Weighted cluster bounds for the Hubbard model on the stub chain at n = 1

Spin-½ electrons move on an infinite one-dimensional lattice with sites A, B and C in each cell. Each cell's bonds, with the far end's cell offset in brackets, are of two types:
  α (backbone): A–B, B–A(1), with t = 1
  β (stubs): A–C, with t = 0.5
Coordination numbers are 3 for A, 2 for B, and 1 for C.

  H = −Σ_bonds t T_ij + Σ_sites (U/2) q_i²,

with T_ij = Σ_σ (c†_iσ c_jσ + h.c.) and q_i = n_i − 1. Here U = 6. There is n = 1 electron per site, and e is the ground-state energy per site. How well do clusters of 2 to 8 sites, and stars, bound e from below?

Bounds are rounded outwards (lower ones down, upper ones up), and levels are rounded down unless marked “about”. Unless stated otherwise, gaps and percentages come from the printed numbers.

Single bonds. Sharing each site's terms equally among its bonds writes H as a sum of two-site operators h.
  α, 2 per cell (1 = A, 2 = B): h = −T_12 + q_1² + 1.5 q_2². Its covalent and even ionic singlets form [[0, −2], [−2, 2.5]]. With N = 0 to 4 electrons the lowest levels are 2.5, 1.25 − 0.25√17 ≥ 0.2192, 1.25 − 0.25√89 ≥ −1.1085, 1.25 − 0.25√17 ≥ 0.2192 and 2.5.
  β, 1 per cell (1 = A, 2 = C): h = −0.5 T_12 + q_1² + 3 q_2². Its covalent and even ionic singlets form [[0, −1], [−1, 4]]. The levels are 4, 2 − 0.5√5 ≥ 0.8819, 2 − √5 ≥ −0.2361, 2 − 0.5√5 ≥ 0.8819 and 4.
The minima add, so e ≥ [2 × (−1.1085) − 0.2361]/3 = −0.8177.

Stars. Give each site its own terms and half of each of its bonds. Its neighbours then enter through a single orbital 2, with hopping ½√(Σt²).
  A: Σt² = 2 × 1² + 0.5², so h = −0.75 T_12 + 3 q_1², with lowest levels 3, 1.5 − 0.75√5 ≥ −0.1771, 1.5 − 1.5√2 ≥ −0.6214, 1.5 − 0.75√5 ≥ −0.1771 and 3 for N = 0 to 4.
  B: Σt² = 2 × 1², so h = −√0.5 T_12 + 3 q_1², with lowest levels 3, 1.5 − 0.5√11 ≥ −0.1584, 1.5 − 0.5√17 ≥ −0.5616, 1.5 − 0.5√11 ≥ −0.1584 and 3 for N = 0 to 4.
  C: Σt² = 0.5², so h = −0.25 T_12 + 3 q_1², with lowest levels 3, 1.5 − 0.25√37 ≥ −0.0207, 1.5 − 0.5√10 ≥ −0.0812, 1.5 − 0.25√37 ≥ −0.0207 and 3 for N = 0 to 4.
So e ≥ [−0.6214 − 0.5616 − 0.0812]/3 = −0.4214.

Upper bounds come from trial states. Uncorrelated sites, filled at random so as to minimize just the on-site terms, have energy 0. A Hartree–Fock state (local spins up to 0.49, a net spin of 0.17 per site) gives e ≤ −0.2423. Matrix-product states of bond dimension 16 and 40 give e ≤ −0.3016 and −0.3018, the last with Sᶻ = 1/2 per cell. A gap is the distance from a lower bound to −0.3018, relative to the energy 0.3018 gained over the uncorrelated sites.

Anderson's clusters. Averaging a ground state over the lattice's symmetries keeps its energy and gives equivalent terms equal means. So if a cluster operator h has the same total coefficient, for each type of term, as one cell of H, then 3e = ⟨h⟩, which is at least the lowest level λ of h over all sectors of particle number and Sᶻ. Particle–hole symmetry makes a chemical potential unnecessary. A cluster's means refer to the lowest state of h, or to a mixture if there are several. The table gives the lower bound on e when each total is shared equally, and when the shares are optimized. Sites are named by position, so B1 is site B of cell 1.
row | sites | shape | bonds | largest sector | equal weights | optimized | gap | seconds
(a) | A0 B0 C0 | path | 1α 1β | 9 | −0.6805 | −0.6805 | 125% | <0.1
(b) | B0 A1 B1 C1 | star | 2α 1β | 36 | −0.4060 | −0.4060 | 35% | <0.1
(c) | A0 B0 A1 B1 C1 | tree | 3α 1β | 100 | −0.4221 | −0.3457 | 15% | <0.1
(d) | A0 B0 A1 B1 C1 A2 | tree | 4α 1β | 400 | −0.4017 | −0.3250 | 7.7% | 0.2
(e) | A0 B0 A1 B1 C1 A2 B2 | tree | 5α 1β | 1225 | −0.3870 | −0.3192 | 5.8% | 1
(f) | B0 A1 B1 C1 A2 B2 C2 | tree | 4α 2β | 1225 | −0.3640 | −0.3196 | 5.9% | 0.5
(g) | B0 A1 B1 A2 B2 C2 A3 B3 | tree | 6α 1β | 4900 | −0.3668 | −0.3154 | 4.5% | 7
With equal weights (c) and (g) each lose to some smaller cluster. Optimized, (c) with 5 sites beats every equal-weight row.

Number the sites as listed, from 1. Row (c) has bonds α 12 23 34, β 35. Its optimized weights round to
  h = −0.38 T_12 − T_23 − 0.62 T_34 − 0.5 T_35 − 0.11 q_1² + 3.11 q_3² + 2.52 q_2² + 0.48 q_4² + 3 q_5².
With 0, 1, 2, … electrons the lowest levels are about 9.00, 4.91, 1.76, −0.53, −1.033, −1.037, −1.033, −0.53, 1.76, 4.91, 9.00. The proved minimum gives e ≥ −1.0370/3 ≥ −0.3457.

Row (d) has bonds α 12 23 34 46, β 35. Its optimized weights round to
  h = −0.47(T_12 + T_46)/2 − 1.53(T_23 + T_34)/2 − 0.5 T_35 − 0.03(q_1² + q_6²)/2 + 3.03 q_3² + 3(q_2² + q_4²)/2 + 3 q_5².
The levels are about 9.00, 5.17, 2.19, 0.31, −0.88, −0.963, −0.975, −0.963, −0.88, 0.31, 2.19, 5.17, 9.00. The proved minimum gives e ≥ −0.9748/3 ≥ −0.3250.

Row (e) has bonds α 12 23 34 46 67, β 35. In its certificate, h is the sum over rows of the coefficient times the average of the operators.
operators | equal share | mean at equal shares (uncertified) | optimized coefficient, rounded
T_ij on α bonds, total −2:
  T_12 | 1/5 | 1.16 | −0.18
  T_23 | 1/5 | 0.59 | −0.62
  T_34 | 1/5 | 0.82 | −0.73
  T_46 | 1/5 | 0.76 | −0.37
  T_67 | 1/5 | 1.06 | −0.1
q_i² on A, total 3:
  q_1² | 1/3 | 0.11 | −0.04
  q_3² | 1/3 | 0.15 | 2.57
  q_6² | 1/3 | 0.15 | 0.47
q_i² on B, total 3:
  q_2² | 1/3 | 0.15 | 1.16
  q_4² | 1/3 | 0.14 | 1.79
  q_7² | 1/3 | 0.10 | 0.05
The terms that leave no choice add −0.5 T_35 + 3 q_5².
The levels are about 9.00, 5.48, 2.62, 0.73, −0.35, −0.90, −0.954, −0.958, −0.954, −0.90, −0.35, 0.73, 2.62, 5.48, 9.00. The proved minimum gives e ≥ −0.9576/3 = −0.3192. Equal weights let ⟨T_12⟩ exceed ⟨T_23⟩ by 0.57, and the optimum brings both to about 0.81.

Reweighting (e) gains 0.0678, or 80% of its gap at equal weights. By the unrounded bounds of separate runs, reweighting only q_i² gives 24% of that gain and only T_ij gives 16%.

The gap 0.0174 of (e) splits among the terms of H by the difference of their uncertified means:
term | coefficient per site | mean in the bound | in the best trial state | part of the gap
T_ij on α bonds | −2/3 | 0.80568 | 0.75675 | 0.0326
T_ij on β bonds | −1/6 | 0.35030 | 0.30279 | 0.0079
q_i² on A | 1 | 0.13466 | 0.12456 | −0.0101
q_i² on B | 1 | 0.12475 | 0.11533 | −0.0094
q_i² on C | 1 | 0.01694 | 0.01320 | −0.0037
These approximate parts add up to 0.0173.

Result: −0.3154 ≤ e ≤ −0.3018, a gap of 4.5%. The lower bound comes from row (g), by a separate certificate that is not shown. The best mean-field energy found, −0.2423, is too high by 0.0595 to 0.0731.